Boundary terms in a cluster bound for the Kondo lattice model on the zigzag ladder at n = 5/6

Spin-½ electrons move on an infinite one-dimensional lattice. Each site i also has a localized spin ½, labelled i′. The bonds are of two types:
  α (first neighbours): j–(j+1)
  β (second neighbours): j–(j+2)
Each site has four bonds.

  H = −Σ_bonds t T_ij + Σ_sites J_K S_i·S_i′,

with T_ij = Σ_σ (c†_iσ c_jσ + h.c.), n_i = n_i↑ + n_i↓ and S_i the spin at i. Here t = 1 and J_K = 2. There are n = 5/6 electrons per site, and e is the ground-state energy per site.

Take 3 consecutive sites, numbered 1 to 3. Which equalities between the means of equivalent operators raise its lower bound on e most, starting from equal weights?

Bounds are rounded outwards (lower ones down, upper ones up). Gaps and percentages come from the printed numbers.

Averaging a ground state over the lattice's symmetries keeps its energy and gives equivalent terms equal means. So if a cluster operator h has the same total coefficient, for each type of term, as one cell of H − μ Σ n_i, then e − (5/6)μ = ⟨h⟩, which is at least the lowest level λ of h over all sectors of particle number and Sᶻ. Each bound has its own best μ, and a cluster's means refer to a mixture of the lowest states of h with the right density. The cluster has the bonds α 12 23, β 13. Equal weights give
  h = −0.5(T_12 + T_23) − T_13 + (2/3)(S_1·S_1′ + S_2·S_2′ + S_3·S_3′) − μ[(1/3)(n_1 + n_2 + n_3)],
and e ≥ −2.8619 at μ ≈ −0.23. The largest sector has 56 states. Some of the means that should agree are (uncertified)
  S_1·S_1′ −0.167, S_2·S_2′ −0.352;
  n_1 0.869, n_2 0.762.

Upper bounds come from trial states. Uncorrelated sites, filled at random so as to minimize just the on-site terms, have energy −1.25. A Fermi sea among frozen local spins (hardly any net spin) gives e ≤ −1.7259. Matrix-product states of bond dimension 16, 40 and 100 give e ≤ −1.9738, −2.0264 and −2.0373. A gap is the distance from a lower bound to −2.0373, relative to the energy −1.25 + 2.0373 = 0.7873 gained over the uncorrelated sites.

If operators F and G are equivalent in the lattice, a multiple of F − G may be added to h, and the best one forces ⟨F⟩ = ⟨G⟩. Below, operators are averaged over the permutations generated by (1 3). We write d_i = n_i↑ n_i↓, X_ij = Σ_σ (c†_iσ c_jσ + h.c.) n_i,−σ and S_ij = ½ c†_i σ c_j + h.c. (σ being the Pauli matrices). For the five types of operator whose means disagree most, among simple ones on up to three orbitals, imposing just the most violated relation gives
  n_2 S_1·S_1′ − n_1 S_2·S_2′, with mean 0.216: e ≥ −2.7772;
  S_1·S_1′ − S_2·S_2′, with mean 0.185: e ≥ −2.8079;
  S_2′·S_12 − S_1′·S_12, with mean 0.146: e ≥ −2.8591;
  n_1 − n_2, with mean 0.107: e ≥ −2.8593;
  d_1 − d_2, with mean 0.086: e ≥ −2.8405.
Each step below makes such trials and keeps the best, reoptimizing all coefficients.
step | F | G | ⟨F⟩, ⟨G⟩ before | both after | lower bound | its rise as a share of the starting gap
1 | n_2 S_1·S_1′ | n_1 S_2·S_2′ | −0.121, −0.337 | −0.212 | −2.7772 | 10%
2 | X_12 | X_21 | 0.396, 0.333 | 0.380 | −2.7719 | 0.6%
3 | n_1 d_2 | n_2 d_1 | 0.090, 0.063 | 0.065 | −2.7680 | 0.5%
4 | n_1 | n_2 | 0.856, 0.788 | 0.833 | −2.7656 | 0.3%
5 | S_1·S_1′ | S_2·S_2′ | −0.214, −0.268 | −0.228 | −2.7617 | 0.5%
6 | S_2′·S_12 | S_1′·S_12 | 0.085, 0.014 | 0.057 | −2.7587 | 0.4%
7 | S_1·S_2′ | S_1′·S_2 | 0.012, −0.008 | 0.011 | −2.7572 | 0.2%
8 | n_1 S_1′·S_2′ | n_2 S_1′·S_2′ | −0.114, −0.129 | −0.108 | −2.7568 | 0.05%

Steps 1, 2, 3, 6, 7 and 8 bring in operators that h did not contain. Rounded to three decimals, the final certificate, at μ = 0.21, adds to h
  0.141(n_2 S_1·S_1′ − n_1 S_2·S_2′) − 0.045(X_12 − X_21) + 0.117(n_1 d_2 − n_2 d_1) + 0.22(n_1 − n_2) + 0.448(S_1·S_1′ − S_2·S_2′) + 0.145(S_2′·S_12 − S_1′·S_12) + 0.109(S_1·S_2′ − S_1′·S_2) + 0.028(n_1 S_1′·S_2′ − n_2 S_1′·S_2′).
With 0, 1, 2, … electrons the lowest levels are about 0.00, −1.77, −2.932, −2.932, −2.932, −2.02, −0.42. The proved minimum gives e ≥ −2.9321 + 0.21 × 5/6 = −2.7571. A separate certificate, not shown, has less rounded coefficients, and its own minimum over all particle numbers gives −2.7568.

Optimizing the weights of H's terms imposes 2 relations and gives −2.7853. Whole families (on any orbitals, primed or not) add to that:
family | more relations | lower bound | share of that gap closed
+ S_k·S_ij | 1 | −2.7625 | 3.0%
+ n_k S_i·S_j | 3 | −2.7657 | 2.6%
+ d_k S_i·S_j | 3 | −2.7724 | 1.7%
+ X_ij | 1 | −2.7803 | 0.7%
+ S_i·S_j | 1 | −2.7830 | 0.3%
+ d_i | 1 | −2.7842 | 0.1%
+ the families on up to two orbitals together | 4 | −2.7766 | 1.2%
+ the families on up to three orbitals together | 11 | −2.7565 | 3.9%
The single families' largest mismatches at the optimized weights are S_2′·S_12 0.163 against S_1′·S_12 −0.042; n_1 S_1′·S_2 0.014 against n_2 S_1·S_2′ −0.050; d_1 S_1′·S_2 −0.008 against d_2 S_1·S_2′ −0.033; X_21 0.428 against X_12 0.379; S_1′·S_2 0.008 against S_1·S_2′ −0.015; d_2 0.144 against d_1 0.129.
The family n_i d_j, with one relation, gains next to nothing alone and has no row. The last row took 0.1 s from a warm start, and the eight chosen relations reach 99.7% of its gain over their starting point.

The gap 0.7192 of the best bound splits among the terms of H by the difference of their uncertified means:
term | coefficient per site | mean in the bound | in the best trial state | part of the gap
S_i·S_i′ | 2 | −0.223 | −0.388 | −0.330
T_ij on α bonds | −1 | 0.944 | 0.667 | 0.277
T_ij on β bonds | −1 | 1.366 | 0.594 | 0.772

Result: −2.7565 ≤ e ≤ −2.0373, a gap of 91%. The lower bound comes from adding the families on up to three orbitals together, by a separate certificate that is not shown. The best mean-field energy found, −1.7259, is too high by 0.3114 to 1.0306.